Heisenberg network of seven spins with a mode that reaches one spin

With Pauli matrices X, Y, Z, and no cut-off on the quanta, whose energy is the unit,
H = h + a†a + gV(a + a†), g = 0.8,
h = 0.25(Z₁ + Z₂ + Z₃ + Z₄ + Z₅ + Z₆ + Z₇) + X₁X₂ + Y₁Y₂ + Z₁Z₂ + X₂X₃ + Y₂Y₃ + Z₂Z₃ + X₂X₄ + Y₂Y₄ + Z₂Z₄ + X₂X₅ + Y₂Y₅ + Z₂Z₅ + X₃X₄ + Y₃Y₄ + Z₃Z₄ + X₃X₅ + Y₃Y₅ + Z₃Z₅ + X₃X₆ + Y₃Y₆ + Z₃Z₆ + X₃X₇ + Y₃Y₇ + Z₃Z₇,
V = Z₂.
Enclose the lowest energy E.

Bounds are rounded outwards (lower ones down, upper ones up). Gaps come from the printed numbers.

h has the lowest level −10.949. With |A|² = A†A, dropping |a + gV|² leaves h − 0.64V² ≥ −11.589, where
V² = 1.
The bound ignores the commutators
C = [h, V] = −2i(X₁Y₂ − Y₁X₂ − X₂Y₃ + Y₂X₃ − X₂Y₄ + Y₂X₄ − X₂Y₅ + Y₂X₅),
D = [V, C] = −4(X₁X₂ + Y₁Y₂ + X₂X₃ + Y₂Y₃ + X₂X₄ + Y₂Y₄ + X₂X₅ + Y₂Y₅),
C†C = 32 − 8(Z₁Z₂ − X₁X₃ − Y₁Y₃ − X₁X₄ − Y₁Y₄ − X₁X₅ − Y₁Y₅ + Z₂Z₃ + Z₂Z₄ + Z₂Z₅ − X₃X₄ − Y₃Y₄ − X₃X₅ − Y₃Y₅ − X₄X₅ − Y₄Y₅).

Eigenstates have ⟨[H, Va]⟩ = ⟨(C − V)a − gV²⟩ = 0. Adding cg times this and its adjoint turns the square into |a + g(1 − c)V − gcC|², and leaves h − g²[(1 + c²)V² − c(1 − c)D + c²C†C]. Its lowest level, a lower bound on E for any c, is at least −11.404 at c = 0.03, −11.318 at 0.05, −11.232 at 0.1, −11.331 at 0.15 and −11.621 at 0.2 (near the best of eleven values tried, 80 ms in all). For c = 0.1 the operator is
h − 0.6464V² + 0.0576D − 0.0064C†C = −0.8512 + 0.25(Z₁ + Z₂ + Z₃ + Z₄ + Z₅ + Z₆ + Z₇) + 0.7696(X₁X₂ + Y₁Y₂ + X₂X₃ + Y₂Y₃ + X₂X₄ + Y₂Y₄ + X₂X₅ + Y₂Y₅) + 1.0512(Z₁Z₂ + Z₂Z₃ + Z₂Z₄ + Z₂Z₅) − 0.0512(X₁X₃ + Y₁Y₃ + X₁X₄ + Y₁Y₄ + X₁X₅ + Y₁Y₅ + X₄X₅ + Y₄Y₅) + 0.9488(X₃X₄ + Y₃Y₄ + X₃X₅ + Y₃Y₅) + Z₃Z₄ + Z₃Z₅ + X₃X₆ + Y₃Y₆ + Z₃Z₆ + X₃X₇ + Y₃Y₇ + Z₃Z₇.

The adiabatic bound works with the coordinate q = (a + a†)/2 instead. The zero-point energy of an oscillator of frequency κ gives a†a ≥ (1 − κ²)q² − (1 − κ)/2, and what is left can be minimized at each q. The lowest level of h + 1.6qV is concave in q, so it lies above its chords, and its slope is at most 1.6 in size. At q = −1, −0.8, …, 1 it is at least −11.887, −11.667, −11.46, −11.27, −11.099, −10.949, −10.825, −10.73, −10.665, −10.635, −10.737. With κ = 0.5 the worst piece is −10.839 + 1.035q + 0.75q² − 0.25, at q ≈ −0.690, so E ≥ −11.447. A finer and wider grid gives −11.444 at κ = 0.5, and a coherent state at q = −0.45 gives E ≤ −11.112.

Ritz gives −11.120 with 1 quantum, −11.1592 with 2 and −11.16754 with 4. From below, E ≥ x if every 128×128 pivot Fₙ = h + n − x − (n + 1)g²VFₙ₊₁⁻¹V is positive, where a completed square shows Fₙ ≥ n/2 for large n. With that and Ritz at 16 quanta, E is in [−11.1676723, −11.1676722] (0.6 s). Relative to the shift from h's level (≈ 0.219) the gaps are 192% (square), 29% (commutator) and 126% (adiabatic).

uncertified means | h | D | C†C
lowest level at c = 0 | −10.95 | 11.38 | 42.81
at c = 0.1 | −10.93 | 10.68 | 42.62
Ritz state, with ⟨a†a⟩ ≈ 0.21 | −10.86 | 10.30 | 42.59

As g varies, with the lower bounds on the left:
g | square | commutator (c) | adiabatic (κ) | E | coherent state
0.2 | −10.989 | −10.966 (0.1) | −11.042 (0.9) | [−10.961, −10.960] | −10.956
0.4 | −11.109 | −11.016 (0.1) | −11.152 (0.8) | [−10.998, −10.997] | −10.980
0.6 | −11.309 | −11.103 (0.1) | −11.283 (0.65) | [−11.064, −11.063] | −11.028
0.8 | −11.589 | −11.232 (0.1) | −11.444 (0.5) | [−11.168, −11.167] | −11.112
1.2 | −12.389 | −11.666 (0.1) | −11.924 (0.25) | [−11.559, −11.558] | −11.489
1.6 | −13.509 | −12.514 (0.05) | −12.754 (0.1) | [−12.328, −12.327] | −12.282